Pairing of 4 active electrons in shells of a cubic grain: quasi-spin bounds

Above one frozen level, the model keeps seven levels at ε = 0, 3, 5, 6, 8, 11, 12 (in model units), with room for Ω = 3, 3, 3, 1, 6, 3, 3 time-reversed pairs. All 4 electrons are paired (seniority 0). With p_j pairs in level j, and S₊ = Σ S_j₊ creating a pair in any state,
H = 6 p₂ + 10 p₃ + 12 p₄ + 16 p₅ + 22 p₆ + 24 p₇ − G S₊S₋, G = 2.5.
Bound the lowest energy E in this sector.

Bounds are rounded outwards (lower ones down, upper ones up), and the terms that go into them to the safe side. Gaps come from the printed numbers, unless stated otherwise.

The levels are quasi-spins 3/2, 3/2, 3/2, 1/2, 3, 3/2, 3/2, with S_j₊S_j₋ = p_j(Ω_j − p_j + 1). The Fermi sea p = (2, 0, 0, 0, 0, 0, 0) gives E ≤ 0 − 2.5·(2·2) = −10. The total quasi-spin is ≤ 11, so its Casimir gives S₊S₋ ≤ 2·21 = 42 and E ≥ 0 − 2.5·42 = −105. The state φ that attains 42 fills each level to 1/11, and has energy (1/11)·294 − 105 ≤ −78.2.

Cauchy–Schwarz. With weights w = 0.175, 0.154, 0.142, 0.046, 0.255, 0.116, 0.112 of sum 1, S₊S₋ ≤ Σ S_j₊S_j₋/w_j, so H ≥ Σ f_j(p_j) with convex f_j:
f₁ = −(2.5/0.175) p(4 − p), increments −42.9, −14.3, 14.3
f₂ = 6 p − (2.5/0.154) p(4 − p), increments −42.7, −10.2, 22.2
f₃ = 10 p − (2.5/0.142) p(4 − p), increments −42.8, −7.6, 27.6
f₄ = 12 p − (2.5/0.046) p(2 − p), increments −42.3
f₅ = 16 p − (2.5/0.255) p(7 − p), increments −42.8, −23.2, −3.6, 16.0, 35.6, 55.2
f₆ = 22 p − (2.5/0.116) p(4 − p), increments −42.7, 0.4, 43.6
f₇ = 24 p − (2.5/0.112) p(4 − p), increments −43.0, 1.7, 46.3
The 2 smallest increments end at −42.9 (next: −42.8) and give p = (1, 0, 0, 0, 0, 0, 1), so E ≥ −42.86 + 0 + 0 + 0 + 0 + 0 − 42.97 ≥ −85.9.

Two-level pieces. Write H as a sum of six pieces, each with one step of the spectrum and a share of G, so that E is at least the sum of their minima. With q pairs above level k, a piece is tridiagonal in q, for two quasi-spins that Perron–Frobenius makes maximal.
k | piece | quasi-spins | q | lowest ≥
1 | 6 q − 0.65 S₊S₋ | 3/2, 19/2 | 0 to 2 | −17.69
2 | 4 q − 0.5 S₊S₋ | 3, 8 | 0 to 2 | −15.81
3 | 2 q − 0.25 S₊S₋ | 9/2, 13/2 | 0 to 2 | −8.49
4 | 4 q − 0.475 S₊S₋ | 5, 6 | 0 to 2 | −16.32
5 | 6 q − 0.525 S₊S₋ | 8, 3 | 0 to 2 | −19.72
6 | 2 q − 0.1 S₊S₋ | 19/2, 3/2 | 0 to 2 | −3.91
Piece 1 has diagonal (−2.6, −8.3, −11.4) and off-diagonal −0.65·(√76, √108). Shifted by 17.69, its pivots are 15.1, 7.26, 0.0067 > 0.
Piece 2 has diagonal (−5, −7, −7) and off-diagonal −0.5·(√160, √180). Shifted by 15.81, its pivots are 10.8, 5.11, 0.0033 > 0.
Piece 3 has diagonal (−4, −3.5, −2) and off-diagonal −0.25·(√208, √216). Shifted by 8.49, its pivots are 4.49, 2.09, 0.045 > 0.
Summing all six, E ≥ −81.94.

Schur complement. The state φ draws 2 of 22 places without replacement, so its energy variance is (2·20/21)·[5268/22 − (294/22)²] ≤ 115.94. Orthogonal to φ the quasi-spin is ≤ 10, so S₊S₋ ≤ 1·20 and H ≥ 0 − 2.5·20 = −50. With φ's energy rounded down, the lower root of (−78.28 − E)(−50 − E) = 115.94 gives E ≥ −81.92.

Barta. No off-diagonal element of H is positive, so E is at least the least local energy Hψ/ψ of any ψ > 0. With the amplitude Π x_j^p_j on each placement of the 2 pairs, Hψ/ψ = Σ 2ε_j p_j − G[2 + (Σ p_j/x_j)(Σ (Ω_j − p_j) x_j)]. For x = 1, 0.877, 0.8105, 0.7809, 0.7278, 0.6604, 0.6406, the five lowest of the 27 fillings p and the highest are
(0, 0, 2, 0, 0, 0, 0): 20 − 2.5·(2 + 2.467613·15.4922) ≥ −80.572
(0, 0, 0, 0, 0, 0, 2): 48 − 2.5·(2 + 3.12208·15.832) ≥ −80.572
(0, 0, 1, 1, 0, 0, 0): 22 − 2.5·(2 + 2.51438·15.5218) ≥ −80.570
(0, 0, 0, 0, 2, 0, 0): 32 − 2.5·(2 + 2.74801·15.6576) ≥ −80.569
(0, 0, 0, 0, 0, 1, 1): 46 − 2.5·(2 + 3.0752704·15.8122) ≥ −80.567
(1, 0, 0, 0, 0, 0, 1): 24 − 2.5·(2 + 2.56104·15.4726) ≥ −80.065
So E ≥ −80.572.

The projected BCS state (S₁₊ + 0.88 S₂₊ + 0.81 S₃₊ + 0.78 S₄₊ + 0.73 S₅₊ + 0.66 S₆₊ + 0.64 S₇₊)²|0⟩/2! has a squared norm of about 88.3, the t² coefficient of (1 + t)³ (1 + 0.7744 t)³ (1 + 0.6561 t)³ (1 + 0.6084 t) (1 + 0.5329 t)⁶ (1 + 0.4356 t)³ (1 + 0.4096 t)³. It has ⟨p⟩ ≈ 0.429, 0.338, 0.289, 0.0897, 0.474, 0.195, 0.184 and, from unrounded values, Σ 2ε_j⟨p_j⟩ ≤ 22.3002 and ⟨S₊S₋⟩ ≥ 41.09949, so E ≤ 22.3002 − 2.5·41.09949 ≤ −80.448. Barta's least and greatest local energies Hψ/ψ for a converged ψ > 0 (27 components, 30 ms) give −80.450 ≤ E ≤ −80.449, with ⟨p⟩ ≈ 0.429, 0.337, 0.291, 0.0903, 0.473, 0.196, 0.184. That upper bound is a gain of 70.449 on the sea, of which this projected state misses 0.0014%.

The column G = 2.5 gives the gap from each lower bound above to −80.449, as a share of that gain. The other two use their own gains, and retuned, unrounded bounds.
method | G = 0.625 | G = 2.5 | G = 10 | time
Casimir | 290% | 35% | 7.4% | <1 ms
Cauchy–Schwarz | 23% | 7.7% | 5.7% | 90 ms
two-level pieces | 45% | 2.1% | 0.11% | 0.2 s
Schur | 164% | 2.1% | 0.019% | <1 ms
Barta | 8.5% | 0.17% | 0.0076% | 40 ms